Casimir bounds for spins 1 on a chain of three edge-sharing tetrahedra

All 8 sites have spin s = 1. H = Σ J Sᵢ·Sⱼ over 16 bonds:
J = 1 on 1–2, 1–3, 1–4, 2–3, 2–4, 3–4, 3–5, 3–6, 4–5, 4–6, 5–6, 5–7, 5–8, 6–7, 6–8, 7–8
Bound E₀, the lowest of its 6561 energies, by splitting H into solvable pieces.

Bounds are rounded outwards (lower ones down, upper ones up). Gaps, the slack and its shares come from the printed numbers.

If H is a sum of pieces, E₀ is at least the sum of their lowest eigenvalues. S(A) sums the spins on the sites A, so S(A)² = Σ s(s+1) + 2Σ Sᵢ·Sⱼ. Two such spins of sizes a and b, coupled to c (written a ⊗ b → c), have S(A)·S(B) = [c(c+1) − a(a+1) − b(b+1)]/2. Images are under the 32 symmetries generated by (7 8), (5 6), (3 4), (1 2) and (1 7)(2 8)(3 5)(4 6).

Minimizing each bond, E₀ ≥ −16×1×(1 + 1) = −32. That would need S₃·S(1,2,4,5,6) = −5×2 = −10, below its minimum −6.

A star is a site with some of its neighbours. A linear program shares the couplings among stars:
  0.5 S₃·S(1,2,4,5,6) ≥ −0.5×1×(5 + 1) = −3; likewise S₄·S(1,2,3,5,6), S₅·S(3,4,6,7,8) and S₆·S(3,4,5,7,8)
  0.5 S₁·S(2,3,4) ≥ −0.5×1×(3 + 1) = −2; likewise S₂·S(1,3,4), S₇·S(5,6,8) and S₈·S(5,6,7)
Pairs in several pieces get their full J: 2×0.5 = 1 on 1–2, 1–3, 3–4, 3–5 (and pairs equivalent by symmetry). So E₀ ≥ −4×3 − 4×2 = −20. No weights do better: ⟨Sᵢ·Sⱼ⟩ = −2 on 1–2, 3–4, 5–6, 7–8; −1 on 1–3, 1–4, 2–3, 2–4, 3–5, 3–6, 4–5, 4–6, 5–7, 5–8, 6–7, 6–8 obeys all such inequalities at this energy. But it makes S(1,2,3,4)² = 8 + 2×(−2×2 − 4×1) = −8, below its minimum 0.

Adding triangles and tetrahedra:
  0.25 S₃·S(1,2,5,6) ≥ −0.25×1×(4 + 1) = −1.25; likewise S₄·S(1,2,5,6), S₅·S(3,4,7,8) and S₆·S(3,4,7,8)
  0.25 S(1,2,3,4)² ≥ 0; likewise S(5,6,7,8)²
  0.25 S(3,4,5,6)² ≥ 0
  0.125 S(1,2,3)² ≥ 0; likewise S(1,2,4)², S(5,7,8)² and S(6,7,8)²
Pairs in several pieces get their full J: 0.5 + 2×0.25 = 1 on 1–2, 1–3, 3–5; 2×0.5 = 1 on 3–4 (and pairs equivalent by symmetry). Subtract the squares' s(s+1) terms, 4.5×2 = 9. So E₀ ≥ −4×1.25 − 9 = −14. Bicliques such as S(3,4)·S(1,2,5,6) gain nothing.

S(A)², S(B)² and S(A)·S(B) commute, so mixed pieces are solvable too, bonded or not:
  0.5 S(3,4)·S(1,2,5,6) + 0.1 S(3,4)² + 0.125 S(1,2,5,6)² is least at 2 ⊗ 4 → 2: 0.5×(−10) + 0.1×6 + 0.125×20 = −1.9 [2 images]
  −0.25 S(1,2)·S(5,6) + 0.125 S(1,2)² + 0.025 S(5,6)² is least at 2 ⊗ 2 → 4: −0.25×4 + 0.125×6 + 0.025×6 = −0.1 [2 images]
  0.25 S(1,2,3,4)² ≥ 0; likewise S(5,6,7,8)²
Pairs in several pieces get their full J: 0.5 + 2×0.25 = 1 on 1–2; 2×0.5 = 1 on 1–3, 3–5; 0.25 − 0.25 = 0 on 1–5; 0.5 + 0.25 + 0.2 + 0.05 = 1 on 3–4 (and pairs equivalent by symmetry). Subtract the squares' s(s+1) terms, 4×2 = 8. So E₀ ≥ −2×1.9 − 2×0.1 − 8 = −12.

Any state's mean energy bounds E₀ from above. A collinear state with 3, 4, 7, 8 down frustrates 1–2, 3–4, 5–6, 7–8 and gives −12×1 + 4×1 = −8. In a coupled state Sᵢ acts as gᵢS(A) (projection theorem), with g = 1 at first. Joining A to B adds the energy K times the product S(A)·S(B), where K = Σ J gᵢgⱼ over the bonds between them:
  Align S(1,5,6) to 3: g = 1/3, inner bonds 1×1 = 1.
  Align S(3,4,7) to 3: g = 1/3, inner bonds 1×1 = 1.
  S(1,5,6) with S₈, 3 ⊗ 1 → 2: product (6 − 12 − 2)/2 = −4, K = 2×1×(1/3) = 2/3, energy −8/3; g scales by (12 − 4)/6 = 4/3 and −1/3.
  S(1,5,6,8) with S₂, 2 ⊗ 1 → 3: product (12 − 6 − 2)/2 = 2, K = 1×(4/9) = 4/9, energy 8/9; g scales by (6 + 2)/12 = 2/3 and 1/3.
  S(1,2,5,6,8) with S(3,4,7), 3 ⊗ 3 → 0: product (0 − 12 − 12)/2 = −12, K = 8×1×(8/27)×(1/3) + 2×1×(1/3)×(1/3) + 1×(−2/9)×(1/3) = 76/81, energy −304/27.
So E₀ ≤ 2×1 − 8/3 + 8/9 − 304/27 = −298/27, with S = 0.

method | certified E₀ | relative gap to −11.221
16 bonds | ≥ −32.000 | 185%
+ 120 stars | ≥ −20.000 | 78%
+ 15 triangles and tetrahedra | ≥ −14.000 | 25%
+ 27 bicliques | ≥ −14.000 | 25%
6 pieces as above | ≥ −12.000 | 6.9%
SDP, ⟨O†O⟩ ≥ 0 for O linear in the spins (6 moments, <0.1 s) | ≥ −16.001 | 43%
SDP, O quadratic (53 moments, 0.1 s) | ≥ −11.362 | 1.3%
collinear | ≤ −8.000 | 29%
coupled | ≤ −11.037 | 1.6%
diagonalization (blocks ≤ 280, <0.1 s) | −11.222 to −11.221 | 0

Uncertified ⟨Sᵢ·Sⱼ⟩, averaged over images, in the ground state (coupled state in brackets): 1.000 (0.889) on 1–2, −1.345 (−1.259) on 1–3, 1.000 (1.000) on 3–4, −1.116 (−1.185) on 3–5. The last split's slack, −11.221 + 12 = 0.779, divides among its pieces by how far their means in that state (from unrounded correlations) exceed their minima:
piece | mean | minimum | share with images
0.25 S(1,2,3,4)² | 0.311 | 0 | 80%
0.5 S(3,4)·S(1,2,5,6) + 0.1 S(3,4)² + 0.125 S(1,2,5,6)² | −1.861 | −1.9 | 10%
−0.25 S(1,2)·S(5,6) + 0.125 S(1,2)² + 0.025 S(5,6)² | −0.061 | −0.1 | 10%

Diagonalization finds S = 0 for the ground state. It puts other total spins, led by 1, above −10.748, so at least 0.473 higher.